The Neumann gap of a dodecomino

· · A · · · ·
B C D E F G H
I · J · K · ·
L · · · · · ·

With ∂ψ/∂n = 0 on the boundary of these 12 unit squares, the continuum −∇² has λ₁ = 0. Bound λ₂. Refine the bounds with high-order elements.

Bounds are rounded outwards (lower ones down, upper ones up). Widths come from the printed bounds.

Let m be the mean of ψ on a square. Over adjacent pairs, Σ(m − m′)² ≤ ∫|∇ψ|², and the variance within the squares is at most ∫|∇ψ|²/π². Adding the variances between and within them gives 1/λ₂ ≤ 1/a + 1/π², where a is the gap of the squares' graph Laplacian.

The graph is a tree. Join every pair of squares by its path. By Cauchy–Schwarz, 12/a is at most the largest total length of the paths through one link.

link | smaller side | sizes | each side's summed distances to it | total length
DE | EFGHK | 5, 7 | 8, 12 | 5×7 + 7×8 + 5×12 = 151
CD | BCIL | 4, 8 | 6, 15 | 4×8 + 8×6 + 4×15 = 140
EF | FGHK | 4, 8 | 4, 19 | 4×8 + 8×4 + 4×19 = 140
BC | BIL | 3, 9 | 3, 23 | 3×9 + 9×3 + 3×23 = 123
BI | IL | 2, 10 | 1, 32 | 2×10 + 10×1 + 2×32 = 94
FG | GH | 2, 10 | 1, 28 | 2×10 + 10×1 + 2×28 = 86
IL | L | 1, 11 | 0, 42 | 11 + 42 = 53
GH | H | 1, 11 | 0, 38 | 11 + 38 = 49
FK | K | 1, 11 | 0, 30 | 11 + 30 = 41
AD | A | 1, 11 | 0, 24 | 11 + 24 = 35
DJ | J | 1, 11 | 0, 24 | 11 + 24 = 35

So a ≥ 12/151 and λ₂ ≥ 0.0788. The Laplacian has the diagonal (1, 2, 2, 4, 2, 3, 2, 1, 2, 1, 1, 1). With 0.109 taken off it, the pivots are 0.891, 1.89, 1.36, 2.03, 1.40, 2.18, 1.43, 0.192, 1.04, −0.0083, 23.8, 0.0033. Only J's is negative, so a > 0.109 and λ₂ ≥ 0.107. From above, try a bilinear ψ with these corner values:

  ·   ·   2   3   ·   ·   ·   ·
 17  14   6   0 −10 −18 −22 −24
 19  16   6   0 −12 −17 −22 −24
 22  22   2   3 −16 −15   ·   ·
 24  24   ·   ·   ·   ·   ·   ·

Summed from A to L, ∫|∇ψ|² = (88 + 78 + 496 + 216 + 736 + 264 + 124 + 24 + 144 + 88 + 66 + 24)/6 = 1174/3, ∫ψ² = (304 + 9840 + 4216 + 432 + 1456 + 7440 + 14104 + 19056 + 14112 + 304 + 8124 + 19056)/36 = 24611/9 and ∫ψ = 3/4. Without its mean, ψ gives λ₂ ≤ 0.144. On triangles of diameter h, Crouzeix–Raviart elements with Liu's correction, and conforming linear ones, give these lower and upper bounds:

h | edges | lower | upper | width/upper | time
1 | 85 | 0.113 | 0.146 | 23% | 8 ms
1/2 | 314 | 0.122 | 0.136 | 10% | 20 ms
1/4 | 1204 | 0.1263 | 0.1314 | 3.9% | 30 ms
1/8 | 4712 | 0.1278 | 0.1299 | 1.6% | 0.2 s (also bounding λ₃ to λ₆)

The finest mesh also proves λ₃ ≥ ρ = 0.374. For a normalized trial state u of energy Λ < ρ and a field σ with div σ = −Λu and σ·n = 0 on the walls, let η² = ∫|σ − ∇u|². Lehmann–Goerisch gives 1/λ₂ ≤ 1/Λ + ρη²/(Λ²(ρ − Λ)).

degree | triangles | η² | lower | upper Λ | width/upper | time
2 | 48 | 0.0042 | 0.1255 | 0.13174 | 4.7% | 10 ms
3 | 216, graded | 5.1×10⁻⁵ | 0.128774 | 0.1288526 | 0.061% | 40 ms
4 | 384, graded | 1.5×10⁻⁶ | 0.1288143 | 0.12881664 | 0.0018% | 90 ms